Positive kernels for the spin-½ chain with Heisenberg couplings (3/4)^(r − 1) and short-range Ising bonds

Each site n ∈ ℤ has a spin Sₙ of length ½ (ħ = 1), and

H = Σₙ Σᵣ J(r) Sₙ·Sₙ₊ᵣ + Σₙ [0.5 SᶻₙSᶻₙ₊₁],

with J(r) = (3/4)^(r − 1) for every r ≥ 1. Bound the ground-state energy per site, e, with no cut-off on the range.

Bounds are rounded outwards (lower ones down, upper ones up), and each term of a lower bound, such as the self-energy, is rounded down. Gaps and percentages come from the printed numbers.

For a block of ℓ adjacent spins with total spin T, let Q(ℓ) = T² ≥ 0. Summed over positions, it holds each pair at distance r < ℓ with weight 2(ℓ − r), and each Sₙ² with weight ℓ. Since J = 1, 3/4, 9/16, 27/64, 81/256, 243/1024, … is convex, the numbers a(ℓ) = [J(ℓ − 1) − 2J(ℓ) + J(ℓ + 1)]/2 are positive: a(4) = 9/512, a(5) = 27/2048, a(6) = 81/8192, a(7) ≈ 0.00742, …. Per site, the sum of a(ℓ)Q(ℓ) over ℓ ≥ 4 is ½G(0) Sₙ² + Σᵣ G(r) Sₙ·Sₙ₊ᵣ, where G equals J for r ≥ 3 and continues inwards along a straight line, G(2) = 45/64, G(1) = 27/32 and G(0) = 63/64. G is called a positive kernel because this operator is nonnegative. Odd blocks have half-integer spin and Q ≥ 3/4, so it is even at least (3/4)[a(5) + a(7) + …] ≥ 0.0226.

Taking that operator out of H leaves J − G = 5/32 at r = 1 and 3/64 at r = 2, the short-range terms, and the self-energy −(63/128) Sₙ² = −189/512. Apart from that constant, this is the sum of the translates of

K = (5/64) (S₁·S₂ + S₂·S₃) + (3/64) S₁·S₃ + (1/4) (Sᶻ₁Sᶻ₂ + Sᶻ₂Sᶻ₃),

and so at least K's lowest level per site. The sectors of K begin at −(18 + √641)/256 ≈ −0.16921 for total Sᶻ = ±½ (3 states) and 45/256 ≈ 0.176 for ±3/2 (1). So e ≥ −0.1693 − 0.3692 + 0.0226 = −0.5159.

A matrix-product state of bond dimension 24, with blocks of over 49 spins bounded piecewise by Cauchy–Schwarz, gives e ≤ −0.449. It has ⟨Q(4)⟩ = 0.77, ⟨Q(5)⟩ = 0.85, ⟨Q(6)⟩ = 0.83, ⟨Q(7)⟩ = 0.88 and ⟨Q(12)⟩ = 0.94. Its Σ a(ℓ)[⟨Q(ℓ)⟩ − min Q(ℓ)] over 4 ≤ ℓ ≤ 49 is 0.0375, which is 56% of the gap from −0.449 down to −0.5159.

Using only blocks with ℓ ≥ 6 gives G(0), …, G(4) ≈ 0.7119, 0.6328, 0.5537, 0.4746, 0.3955, so J − G ≈ 0.3672, 0.1963, 0.0879, 0.0264. Sharing each remaining term unevenly among its copies on five spins gives

K = 0.05 S₁·S₂ + 0.1336 S₂·S₃ + 0.1336 S₃·S₄ + 0.05 S₄·S₅ + 0.1963 S₂·S₄ + 0.04395 S₁·S₄ + 0.04395 S₂·S₅ + 0.0264 S₁·S₅ + 0.05 Sᶻ₁Sᶻ₂ + 0.2 Sᶻ₂Sᶻ₃ + 0.2 Sᶻ₃Sᶻ₄ + 0.05 Sᶻ₄Sᶻ₅.

The sectors of K begin at −0.2348 for total Sᶻ = ±½, −0.141 for ±3/2 and 0.29445 for ±5/2. So e ≥ −0.2348 − 0.2670 (self-energy) + 0.0127 (odd blocks) − 0.0001 (rounding of the couplings) = −0.4892.

Below, couplings that fit in a cluster are bounded by minimizing over density matrices with equal left and right marginals. The longer ones are each set to their least value, −0.75 J(r), or absorbed in a kernel that equals J at those distances. It is the straight line, or an optimized one that may hold any squares of weighted sums of 25 adjacent spins and reweight the odd blocks. A gap is the distance to −0.449 as a fraction of |e| ≈ 0.449.

spins | ΣJ beyond the cluster | bond by bond | gap | straight line | gap | optimized | gap | its time
3 | 2.3 | −2.25001 | 401% | −0.5158 | 15% | −0.503 | 12% | 0.08 s
4 | 1.7 | −1.946 | 333% | −0.509 | 13% | −0.502 | 12% | 0.1 s
5 | 1.3 | −1.467 | 227% | −0.489 | 8.9% | −0.481 | 7.1% | 0.1 s
6 | 0.95 | −1.295 | 188% | −0.487 | 8.5% | −0.481 | 7.1% | 0.1 s
7 | 0.71 | −1.015 | 126% | −0.475 | 5.8% | −0.470 | 4.7% | 0.3 s
8 | 0.53 | −0.928 | 107% | −0.474 | 5.6% | −0.470 | 4.7% | 3 s

Altogether −0.470 ≤ e ≤ −0.449. The lower bound comes from the table's optimized entry for eight spins, by a separate certificate that is not printed. On eight spins the optimized kernel leaves a gap of 0.021, 23 times smaller than the 0.479 from bounding far bonds one by one. The kernels there, and the uncertified means of Sₙ·Sₙ₊ᵣ, are:

r | J | straight-line G | optimized G | mean with the optimized G | in the trial state
0 | – | 0.40 | 0.39 | – | –
1 | 1.0 | 0.37 | 0.37 | −0.448 | −0.430
2 | 0.75 | 0.33 | 0.35 | 0.190 | 0.140
3 | 0.56 | 0.30 | 0.32 | −0.180 | −0.107
4 | 0.42 | 0.27 | 0.29 | 0.148 | 0.064
5 | 0.32 | 0.23 | 0.25 | −0.180 | −0.053
6 | 0.24 | 0.20 | 0.21 | 0.190 | 0.038
7 | 0.18 | 0.17 | 0.17 | −0.448 | −0.032